A Delsarte–Yudin test of an eigenspace embedding of the polar graph of O⁻(8, 2) as a ground state of 1/r⁶ on S³³

N = 119 classical particles lie on the unit sphere in ℝ³⁴, and r is the chord between two. The energy E sums 1/r⁶ over all 7021 pairs, and E₀ is its minimum. The candidate is the vertices of the polar graph of O⁻(8, 2), which is distance-regular with intersection array {54, 32; 1, 27}, projected on the eigenspace −9 of its adjacency matrix and normalized.

Bounds are rounded outwards (lower ones down, upper ones up). Unlike other decimals, differences from a bound (also as percentages) use its printed value.

A vertex has 54, 64 others at graph distances 1, 2. The eigenvalue equation for the inner products t_i at distance i reads 54t₁ = −9, 1 + 21t₁ + 32t₂ = −9t₁, so they are −1/6, 1/8. Their squares sum to 7/2 over all vertices, which confirms the dimension 119/(7/2) = 34.

With t = x·y = 1 − r²/2, a pair has f(t) = 1/(2 − 2t)³. The zonal polynomials of S³³ are P₁ = t, P₂ = (34t² − 1)/33, P₃ = (12t³ − t)/11, P₄ = (456t⁴ − 72t² + 1)/385, … Decimals are calculated from unrounded values, and then rounded.
t | partners n | f | P₂ | P₃ | P₄
−1/6 | 54 | 27/343 | −1/594 | 1/99 | −1/594
1/8 | 64 | 64/343 | −5/352 | −13/1408 | −1/28160
So E/N = ½ Σ n f = 2777/343. The candidate's structure factors S_k = 1 + Σ n P_k are S₁ = 0, S₂ = 0, S₃ = 21/22, S₄ = 399/440, so it's a 2-design. Any configuration's S_k are sums of squares, and for h = Σ c_k P_k,
2E/N = 119c₀ − h(1) + Σ n (f − h) + Σ_(k≥1) c_k S_k.
A bound needs h ≤ f and c₁, c₂, … ≥ 0.

Interpolating f at its own −1/6, −1/6, 1/8, 1/8 gives Newton coefficients 27/343, 486/2401, 9648/16807, 141696/117649, and h = 0.14848 + (56166/117649) P₁ + 0.8007 P₂ + (129888/117649) P₃. It proves E₀/N ≥ 7.569, and misses the candidate by (c₃S₃)/2 ≈ 0.527.

In an ideal 3-design, the 118 partners would have Σt = −1, Σt² = 5/2, Σt³ = −1. Gauss quadrature puts them at the roots of 56t² + 22t − 1, that is at −0.434, 0.0411, with weights 12.32, 105.68. Let h touch f nearby. The divided differences of f at −2/5, −2/5, 0, 0 are
order 0: 125/2744, 125/2744, 1/8, 1/8
order 1: 1875/19208, 545/2744, 3/8
order 2: 2425/9604, 605/1372
order 3: 4525/9604
Newton's products expand as
t + 2/5 = 2/5 + P₁
(t + 2/5)² = 161/850 + (4/5) P₁ + (33/34) P₂
(t + 2/5)²t = 2/85 + (73/300) P₁ + (66/85) P₂ + (11/12) P₃
So h = 23431/163268 + (47743/115248) P₁ + (199485/326536) P₂ + (49775/115248) P₃. The slack f − h = (25/19208)(t + 2/5)²t²(579 − 892t + 362t²)/(1 − t)³ is nonnegative on [−1, 1). Hence E₀/N ≥ (119c₀ − h(1))/2 = (119 × 23431/163268 − 549/343)/2, and
7.738 ≤ E₀/N ≤ 8.097.

These bounds differ by 0.359, which is 38% of the 0.946 saved over random positions. Of the slack, 6.9% comes from t = −1/6, 35.4% from t = 1/8 and 57.7% from S₃. The candidate is not a ground state: numerical descent reaches a verified E/N ≤ 7.841, which is below the candidate's E/N by 0.255, or 71% of the gap. So 7.738 ≤ E₀/N ≤ 7.841.

Lower degrees give 7.19 (degree 1, contacts at −0.008) and 7.52 (degree 2, contacts at −1, 0.013).